Moment hierarchy for the spin-1/2 Heisenberg model on the square-octagon lattice with centred octagons, J = (1, −1, 0.4)

Spins 1/2 sit on the infinite square-octagon lattice with centred octagons. Its 2D cell has five sites (A, B1 to B4), and B4(1,0) is B4 shifted by (1,0) cells. Each cell's 14 bonds form three symmetry classes:
class 1, J₁ = 1: B1–B2, B1–B4(1,0), B2–B3(0,1), B3–B4(1,−1) (making squares)
class 2, J₂ = −1: B1–B3, B2–B4 (making dimers)
class 3, J₃ = 0.4: A–B1, A–B1(−1,0), A–B2, A–B2(0,−1), A–B3, A–B3(−1,0), A–B4, A–B4(0,−1) (spokes, making a connected net)
H = Σ J Sᵢ·Sⱼ counts each bond once, with ħ = 1. Bound the ground-state energy per site, e.

Bounds and proved ranges are rounded outwards (lower ends down, upper ends up), and a tiny safety margin can shift even round values. Gaps and percentages come from the printed numbers.

Let c₁, c₂, c₃ be the means of ⟨S·S⟩ over each class. Then e = 0.8 c₁ − 0.4 c₂ + 0.64 c₃. Adding angular momenta shows −c₂ ≥ −1/4 on a bond, 2c₁ ≥ −1 on a two-arm star (B1, B2, B4(1,0)) and c₁ + 2c₃ ≥ −3/4 on a triangle (A, B1, B2). Multiplying by 0.4, 0.24 and 0.32 and summing gives e ≥ −0.5800.

Any state bounds e from above. These repeat a unit along the given cell vectors, perhaps with commuting or disjoint gates on top, so that interval arithmetic can evaluate them on the infinite lattice.
optimized unit | repeated by | e ≤
five unentangled spins | (1,0) (0,1) | −0.3159
five spins with 14 commuting gates exp(−iθSᶻSᶻ), one a bond, in local axes | (1,0) (0,1) | −0.4042
two 10-site clusters | (2,0) (0,2) | −0.4203
one 15-site cluster joined by three 4-site gates | (1,1) (1,−2) | −0.4256

The matrix ⟨P†Q⟩ over any list of operators is positive semidefinite in every state. A ground state averaged over symmetries keeps its energy, so entries can be equated under translations and 8 point operations, and many vanish or coincide by spin symmetries and time reversal. Optimizing over the remaining entries, or moments, is a semidefinite program, whose dual certificate is verified in interval arithmetic. Lists are centred on A and B1, with 1 included, and reach is the sum of an operator's sites' distances from the centre, in bonds. For example, with A, B1, B2 as sites 0 to 2, the matrix's real part, summed over components, includes
P \ Q | S₀ | S₁ | S₂ | iS₀×S₁ | iS₀×S₂
S₀ | 3/4 | c₃ | c₃ | −c₃ | −c₃
S₁ | c₃ | 3/4 | c₁ | c₃ | 0
S₂ | c₃ | c₁ | 3/4 | 0 | c₃
iS₀×S₁ | −c₃ | c₃ | 0 | 3/8 − (1/2)c₃ | (1/2)c₁
iS₀×S₂ | −c₃ | 0 | c₃ | (1/2)c₁ | 3/8 − (1/2)c₃

rung | operators added (how many at each centre) | moments | e ≥ | relative gap to −0.4256 | uncertified c₁, c₂, c₃ | seconds
1 | Sᵢ to reach 1 (9+6) | 10 | −0.9481 | 123% | −0.69, 0.75, −0.15 | <0.1
2 | Sᵢ to reach 3 (41+39) | 62 | −0.9481 | 123% | −0.69, 0.75, −0.15 | <0.1
3 | Sᵢ·Sⱼ on bonds to reach 4 (44+39) | 188 | −0.5890 | 38% | −0.54, 0.24, −0.10 | <0.1
4 | Sᵢ×Sⱼ on bonds to reach 4 (44+39) | 435 | −0.4810 | 13% | −0.41, 0.18, −0.13 | 0.2
5 | rank-2 SᵢSⱼ on bonds to reach 4 (44+39) | 435 | −0.4810 | 13% | −0.41, 0.18, −0.13 | 0.2
6 | products of spins two steps apart to reach 2 (96+57) | 1041 | −0.4729 | 11% | −0.41, 0.17, −0.12 | 1
7 | three-spin products to reach 2 (112+40) | 1278 | −0.4637 | 9.0% | −0.41, 0.17, −0.10 | 2
8 | Sᵢ·Sⱼ on bonds to reach 7 (136+131); Sᵢ×Sⱼ on bonds to reach 6 (96+88); rank-2 SᵢSⱼ on bonds to reach 6 (96+88); products of spins two steps apart to reach 3 (168+129); three-spin products to reach 3 (208+124) | 4434 | −0.4571 | 7.4% | −0.42, 0.16, −0.09 | 42
Rank 2 is the symmetric traceless part of the tensor product, and pairs two steps apart get all three products. Three-spin products live on connected triples, as Sᵢ(Sⱼ·Sₖ) and Sᵢ·(Sⱼ×Sₖ). The levels of a two-arm star require 2c₁ ≥ −1, but rungs 1, 2 and 3 have −1.38, −1.38 and −1.08. Rung 4 has −0.82.

Starting from rung 7's −0.4637, each group of operators is either dropped or extended by one shell, and the extensions' gains were used to choose rung 8:
operators | e ≥ if dropped | next reach (how many) | moments | e ≥ if extended
Sᵢ | −0.4688 | 4 (69+65) | 1855 | −0.4632
Sᵢ·Sⱼ on bonds | −0.4639 | 5 (76+68) | 1537 | −0.4633
Sᵢ×Sⱼ on bonds | −0.4686 | 5 (76+68) | 1795 | −0.4617
rank-2 SᵢSⱼ on bonds | −0.4637 | 5 (76+68) | 2054 | −0.4637
products of spins two steps apart | −0.4680 | 3 (168+129) | 1993 | −0.4621
three-spin products | −0.4729 | 3 (208+124) | 1962 | −0.4606
Dropping three-spin products costs most, 0.0092 or 24% of that rung's gap. Of the extensions that were run, that of three-spin products gains most, 0.0031 or 8.1% of that rung's gap. Adding Sᵢ·Sⱼ on bonds gained 0.3591 at first, but only 0.0002 of that is lost by dropping them now.

Rung 8 raises the −0.5800 worked out above to −0.4571, with a separate certificate that isn't printed. So −0.4571 ≤ e ≤ −0.4256, which is 0.1097 to 0.1412 below the unentangled state's −0.3159. Diagonalizing 20 sites with periods (2,0) (0,2) gives an uncertified −0.4526. Minimizing and maximizing a mean under rung 7 and e ≤ −0.4256 bounds it too.
symmetry-averaged mean | rung 8, uncertified | best trial state | proved range
c₁ | −0.420 | −0.430 | −0.495 to −0.276
c₂ | 0.162 | 0.128 | 0.016 to 0.245
c₃ | −0.088 | −0.047 | −0.181 to 0.011
S·S on A–B1(0,−1) (2 steps) | 0.049 | not run | −0.131 to 0.117
S·S on A–A(1,0) (2 steps) | 0.020 | not run | ≥ −0.390
S·S on A–B1(0,1) (3 steps) | 0.063 | not run | ≥ −0.277
S·S on A–A(1,1) (3 steps) | −0.413 | not run | not run
S·S on A–B1(1,−1) (4 steps) | 0.045 | not run | not run

At other values of the spin S, rung 7 and a state with commuting gates, its repeating unit and angles chosen afresh for each row, give these bounds, beside the rung's uncertified means, all divided by S²:
S | e/S² ≥ | e/S² ≤ | relative gap | c₁ | c₂ | c₃ | S·S on A–B1(0,−1)
1 | −1.5417 | −1.4261 | 8.1% | −1.22 | 0.85 | −0.35 | 0.19
3/2 | −1.4411 | −1.3695 | 5.2% | −1.11 | 0.91 | −0.30 | 0.18
2 | −1.3937 | −1.3422 | 3.8% | −1.06 | 0.93 | −0.28 | 0.17
5/2 | −1.3663 | −1.3262 | 3.0% | −1.03 | 0.95 | −0.26 | 0.16
3 | −1.3484 | −1.3156 | 2.5% | −1.01 | 0.96 | −0.25 | 0.15